Casimir bounds for a Heisenberg magnet on a graph of eleven sites and 13 bonds

Site i has spin sᵢ and spin vector Sᵢ (ħ = 1). Enclose the lowest eigenvalue E₀ of
  (a) H = S₁·S₂ + S₁·S₃ + S₂·S₄ + S₃·S₄ + S₃·S₅ + S₄·S₆ + S₄·S₇ + S₅·S₇ + S₅·S₈ + S₇·S₉ + S₈·S₉ + S₉·S₁₀ + S₁₀·S₁₁, with all spins 1/2
  (b) H = S₁·S₂ + 2S₁·S₃ + S₂·S₄ + 3S₃·S₄ + 3S₃·S₅ + 3S₄·S₆ + 2S₄·S₇ + 2S₅·S₇ + S₅·S₈ + S₇·S₉ + S₈·S₉ + 3S₉·S₁₀ + 3S₁₀·S₁₁, with all spins 1/2
  (c) H = S₁·S₂ + 3S₁·S₃ + 2S₂·S₄ + 2S₃·S₄ + 2S₃·S₅ + 3S₄·S₆ + 2S₄·S₇ + S₅·S₇ + 2S₅·S₈ + 2S₇·S₉ + S₈·S₉ + 3S₉·S₁₀ + 3S₁₀·S₁₁, with all spins 1

Bounds are rounded outwards (lower ones down, upper ones up). Percentages come from the rounded numbers as printed.

(a) Giving each term its own lowest eigenvalue, E₀ ≥ −39/4. Larger blocks can do better, and the addition of angular momenta solves some of them.

If the spins of two groups of sites add up to p ≥ q, the scalar product of their spin vectors is at least −q(p + 1). Allowing stars (a site with some of its neighbours), write H as the sum of the left sides in
  S₁₀·S₁₁ ≥ −(1/2)·(3/2) = −3/4
  S₁·(S₂ + S₃) ≥ −(1/2)·2 = −1
  S₄·(S₂ + S₃ + S₆ + S₇) ≥ −(1/2)·3 = −3/2
  S₅·(S₃ + S₇ + S₈) ≥ −(1/2)·(5/2) = −5/4
  S₉·(S₇ + S₈ + S₁₀) ≥ −5/4
So E₀ ≥ −23/4 = −5.75. Allowing bipartite blocks (two groups with every bond between them) gains nothing.

For an upper bound, take the state with
  S₂ + S₃ + S₆ (spin 3/2) and S₁ + S₄ (spin 1) coupled to spin 1/2 up, with scalar product −5/2 and ⟨S₁ᶻ⟩ = ⟨S₄ᶻ⟩ = −1/6, ⟨S₂ᶻ⟩ = ⟨S₃ᶻ⟩ = ⟨S₆ᶻ⟩ = 5/18
  S₇ + S₈ (spin 1) and S₅ + S₉ (spin 1) coupled to spin 0, with scalar product −2
  the singlet S₁₀·S₁₁ = −3/4
In a group of sites at its largest spin p, Sᵢ acts as sᵢ/p times the group's spin, and an inner bond gives sᵢsⱼ. The moments follow from a rule: if spins p and q are coupled to total spin S with Sᶻ = S, the first has the mean z component [S(S+1) + p(p+1) − q(q+1)]/(2S + 2). A bond between separate factors of the state gives ⟨Sᵢᶻ⟩⟨Sⱼᶻ⟩. This gives ⟨H⟩ = −5/12 − 5/12 − 5/12 − 5/12 − 5/12 − 1/2 − 1/2 − 1/2 − 1/2 − 3/4 = −29/6 ≤ −4.8333.

Hence −5.75 ≤ E₀ ≤ −4.8333, a gap of 19% of the trial energy's depth below the spectrum's mean (at 0). Numerically (uncertified) E₀ ≈ −5.3418, so the upper bound has 55% of the slack.

(b) Term by term, E₀ ≥ −39/2.

Allowing stars, write H as the sum of the left sides in
  S₄·S₆ ≥ −3/4
  S₁₀·S₁₁ ≥ −3/4
  S₁·(S₂ + S₃) ≥ −1
  S₃·(S₁ + S₄ + S₅) ≥ −5/4
  S₄·(S₃ + S₆ + S₇) ≥ −5/4
  S₄·(S₂ + S₃ + S₆ + S₇) ≥ −3/2
  S₅·(S₃ + S₇) ≥ −1
  S₅·(S₃ + S₇ + S₈) ≥ −5/4
  S₉·(S₇ + S₈ + S₁₀) ≥ −5/4
  2S₁₀·(S₉ + S₁₁) ≥ −2·(1/2)·2 = −2
The shared terms add up: 1 + 1 + 1 = 3 for S₄·S₆, S₃·S₄, S₃·S₅; 1 + 2 = 3 for S₁₀·S₁₁, S₉·S₁₀; 1 + 1 = 2 for S₁·S₃, S₄·S₇, S₅·S₇. So E₀ ≥ −12. Allowing bipartite blocks gains nothing.

For an upper bound, take the state with
  S₁ + S₄ + S₅ (spin 3/2) and S₂ + S₃ + S₆ + S₇ (spin 2) coupled to spin 1/2 up, with scalar product −9/2 and ⟨S₁ᶻ⟩ = ⟨S₄ᶻ⟩ = ⟨S₅ᶻ⟩ = −1/6, ⟨S₂ᶻ⟩ = ⟨S₃ᶻ⟩ = ⟨S₆ᶻ⟩ = ⟨S₇ᶻ⟩ = 1/4
  S₉ + S₁₁ (spin 1) and S₈ + S₁₀ (spin 1) coupled to spin 0, with scalar product −2
This gives ⟨H⟩ = −3/8 + 2·(−3/8) − 3/8 + 3·(−3/8) + 3·(−3/8) + 3·(−3/8) + 2·(−3/8) + 2·(−3/8) − 1/2 + 3·(−1/2) + 3·(−1/2) = −79/8 = −9.875.

Hence −12 ≤ E₀ ≤ −9.875, a gap of 22% of the trial energy's depth below the spectrum's mean (at 0). Numerically E₀ ≈ −10.8235, so the lower bound has 55% of the slack.

(c) Term by term, E₀ ≥ −54.

Allowing stars, write H as the sum of the left sides in
  S₁·S₃ ≥ −1·2 = −2
  S₄·S₆ ≥ −2
  S₅·S₈ ≥ −2
  S₇·S₉ ≥ −2
  S₁₀·S₁₁ ≥ −2
  S₁·(S₂ + S₃) ≥ −1·3 = −3
  S₃·(S₁ + S₅) ≥ −3
  2S₄·(S₂ + S₃ + S₆ + S₇) ≥ −2·1·5 = −10
  S₅·(S₃ + S₇ + S₈) ≥ −1·4 = −4
  S₉·(S₇ + S₈ + S₁₀) ≥ −4
  2S₁₀·(S₉ + S₁₁) ≥ −2·1·3 = −6
Here 1 + 1 + 1 = 3 for S₁·S₃; 1 + 2 = 3 for S₄·S₆, S₁₀·S₁₁, S₉·S₁₀; 1 + 1 = 2 for S₅·S₈, S₇·S₉, S₃·S₅. So E₀ ≥ −40. Allowing bipartite blocks gains nothing.

For an upper bound, take the state with
  S₁₀ and S₉ + S₁₁ (spin 2) coupled to spin 1 up, with scalar product −3 and ⟨S₉ᶻ⟩ = ⟨S₁₁ᶻ⟩ = 3/4, ⟨S₁₀ᶻ⟩ = −1/2
  S₂ + S₃ + S₆ + S₇ (spin 4) and S₁ + S₄ (spin 2) coupled to spin 2 down, with scalar product −10 and ⟨S₁ᶻ⟩ = ⟨S₄ᶻ⟩ = 2/3, ⟨S₂ᶻ⟩ = ⟨S₃ᶻ⟩ = ⟨S₆ᶻ⟩ = ⟨S₇ᶻ⟩ = −5/6
  S₅ᶻ = 1, S₈ᶻ = −1
This gives ⟨H⟩ = −5/4 + 3·(−5/4) + 2·(−5/4) + 2·(−5/4) + 2·(−5/6) + 3·(−5/4) + 2·(−5/4) − 5/6 + 2·(−1) + 2·(−5/6)·(3/4) + (−1)·(3/4) + 3·(−3/2) + 3·(−3/2) = −127/4 = −31.75.

Hence −40 ≤ E₀ ≤ −31.75, a gap of 26% of the trial energy's depth below the spectrum's mean (at 0).